Which of these steps are valid? Checking proposed lower bounds for the ⁵S° energy of Ar¹⁴⁺

In Ar¹⁴⁺, N = 4 electrons move around a fixed nucleus of charge Z = 18. In atomic units their nonrelativistic Hamiltonian is H = Σ h_i + Σ 1/r_ij, with h = −½∇² − Z/r and the second sum over the 6 pairs. We bound E, the lowest energy with total spin S = 2, orbital angular momentum L = 0 and odd parity, in the continuum and not just in a basis set. H conserves those and the z components of S and L, so we fix them all. States and levels of H always mean those of this sector. Working is shown rounded, but the final bounds have been verified in interval arithmetic from the exact integrals. Bounds on E are rounded outwards, and other bounds may be too. Some working uses unrounded values, so its last digits may not match, and a number printed as zero may only be small.

Shells and pairs
The levels of h are −Z²/2n², which is −162 for the K shell (1s) and −40.5 for the L shell (2s and 2p). Call everything orthogonal to them external, or X. There h ≥ −Z²/18 = −18.00. All the spins are parallel, so the K shell holds at most one electron. The lowest occupation of the shells is KL³, with a one-electron energy of −(7/8)Z² = −283.5. Its only ⁵S° term comes from the configuration 1s 2p³. Call it Φ. Here are the hydrogenic pair states, with the mean number of pairs that Φ has in each.
pair | number | ⟨r₁₂⟩ | ⟨1/r₁₂⟩
1s2s ³S | 0 | 0.3479 | 3.383
1s2p ³P° | 3 | 0.2990 | 4.063
2s2p ³P° | 0 | 0.4948 | 2.391
2p² ³P | 3 | 0.4010 | 2.953

The upper bound
Summed over the pairs, the repulsion is 3·4.063 + 3·2.953 = 21.05, so the hydrogenic state has the energy −262.45. With Z − q in place of Z in its orbitals, it has −(7/8)(Z² − q²) + 1.169(Z − q). That is least at q = 0.668, and gives E ≤ −262.84. Hydrogenic orbitals with the separate charges 17.9 for 1s and 16.6 for 2p give E ≤ −263.18.

A valid lower bound to start from
Bazley's inequality says that 1/r₁₂ ≥ Π(Π r₁₂ Π)⁻¹Π for any projector Π on pair states. For each pair we may choose Π according to where the other electrons are, since that commutes with everything that acts on the pair. Take Π to project on the KL or LL pair states, whichever makes the number of K electrons 1, and Π = 0 if neither does. The resulting Hamiltonian conserves the occupation of the shells. With one K electron, each pair within the K and L shells keeps a repulsion of 1/⟨r₁₂⟩. All other pairs keep nothing.

Φ keeps a repulsion of 3·3.345 + 3·2.494 = 17.52, which gives an energy of −265.98. Each other occupation that occurs in the sector has a floor under its energy.
occupation | one-electron energy ≥ | lowest term | repulsion kept | floor
KL²X | −261.00 | 1s 2s 2p ⁴P° | 8.24 | −252.76
KLX² | −238.50 | 1s 2s ³S | 2.87 | −235.63
Of the remaining occupations that symmetry doesn't rule out, KX³ has the lowest floor, −216.00.
So −265.99 ≤ E ≤ −263.18. Here, as exercises, are some proposals for other steps that a proof might take. We set them knowing the answers, and any of them may be wrong on purpose. An operator inequality has to hold in every state, so one test function can refute it, but only an argument can confirm it.

Proposal 1
Let the pair state ψ = 2p² ³P keep more, at the price of an attraction in every other pair state: 1/r₁₂ ≥ 2.79|ψ⟩⟨ψ| − κ(1 − |ψ⟩⟨ψ|), with κ = 10.
Check: This gives up 2.953 − 2.79 = 0.163 in ψ. Test it on f = [1 + c(r₁₂ − ⟨r₁₂⟩)]ψ, which keeps the electrons further apart and has ⟨ψ|f⟩ = 1. With u = ⟨r₁₂⟩⟨1/r₁₂⟩ − 1 = 0.184, its repulsion is ⟨1/r₁₂⟩ − 2cu + c²u⟨r₁₂⟩, and its weight outside ψ is c² times the variance of r₁₂, which is 0.0244. At the worst c, 0.581, we find that ψ must give up at least 0.184²/(0.184·0.401 + 10·0.0244) = 0.107. The step passes that test, but a test is no proof. For a sufficient condition, the Schur complement shows that it is enough to give up 1/(1/Δ + κ/σ²), where Δ = ⟨1/r₁₂⟩ − 1/⟨r₁₂⟩ = 0.460 and σ² = 2.08 is the variance of 1/r₁₂. That comes to 0.143, so the step is valid.

Proposal 2
Replace the repulsion by a simpler function, with 1/r₁₂ ≥ 3.6 − 9r₁₂².
Check: The function 1/r + 9r² is least where r³ = 1/(2·9), or r = 0.382, and there it is 3/2r = 3.93. That has to be at least 3.6, so the step is valid. Summed over the pairs of Φ, the right side has the mean 6·3.6 − 9·0.871 = 13.8, against the 17.5 that Bazley's inequality keeps.

Proposal 3
Let each K electron screen the others like a point charge of 0.6. That is, for a pair with exactly one electron in the 1s orbital, take the mean of 1/r₁₂ to be at least 0.6 times the other electron's mean of 1/r.
Check: An L electron has ⟨1/r⟩ = Z/4. So the KL pairs of Φ would need a repulsion of at least 8.10, and have 3·4.063 = 12.2. So it holds in Φ. But it is false as an inequality, since an electron close to the nucleus has any large 1/r, while the potential of the 1s cloud never exceeds 18.

Proposal 4
Use the screened 2p orbitals of charge 16.6, with projector p, in place of the hydrogenic ones. For l = 1, bound the one-electron operator by h ≥ −41.69p − 22(1 − p).
Check: In the screened orbital itself ⟨h⟩ = −40.26, so no harm shows there. But h couples it to other orbitals. Its squared overlap with the true 2p is [4·16.6·18/34.6²]⁵ = 0.99184. In the true orbital the left side is −40.50, and the right side is −41.69·0.99184 − 22·0.00816 = −41.53. To find a valid coefficient, note that h + 22 has one negative level with l = 1, and that the next level of h is −18.00. So the mean of its inverse in the screened orbital is at most G = −0.99184/18.50 + 0.00816/4.00 = −0.05157. Since that is negative, h + 22 ≥ p/G. Any coefficient of p up to −22 + 1/G = −41.39 is therefore valid, and so is the step.

Proposal 5
Use Onsager's inequality, Σ 1/r_ij ≥ Σ (w∗σ)(r_i) − ½∫σ(w∗σ) − Nw(0)/2 for any charge σ, with w(r) = 1/max(r, 0.086).
Check: This w is at most 1/r. The argument also needs the w-energy of the electrons minus σ to be nonnegative, so the Fourier transform of w must be nonnegative. This w is the potential of a charged sphere, with the transform (4π/k²) sin(0.086k)/(0.086k). That is negative at k = 52, so the argument is false.

Proposal 6
For the pair state ψ = 1s2p ³P°, use 1/r₁₂ ≥ w|ψ⟩⟨ψ| with w = 1/√⟨r₁₂²⟩.
Check: Here w = 1/√0.1053 = 3.08. The sharpest test is the function f = r₁₂ψ, for which the left side is ⟨f|1/r₁₂|f⟩ = ⟨r₁₂⟩ = 0.299 and the right side is w⟨r₁₂⟩² = 0.275. So the step is valid, and follows from Bazley's inequality, which keeps 1/0.2990 = 3.34.

Proposal 7
Give both ψ = 1s2p ³P° and the excited pair ψ′ = 1s3p ³P° some repulsion, with 1/r₁₂ ≥ 2.98|ψ⟩⟨ψ| + 0.9|ψ′⟩⟨ψ′|.
Check: The mean distances are 0.2990 and 0.7020, whose inverses are 3.34 and 1.42, so each term would be valid alone. But the two states have the same symmetry, and r₁₂ has an element of size 0.0917 between them. The sum is valid exactly if the 2 × 2 matrix of r₁₂ is at most diag(1/2.98, 1/0.9). The diagonal margins are 0.0366 and 0.409, and their geometric mean, 0.122, has to be at least that element. So the step is valid. The second coefficient could go up to 1.07.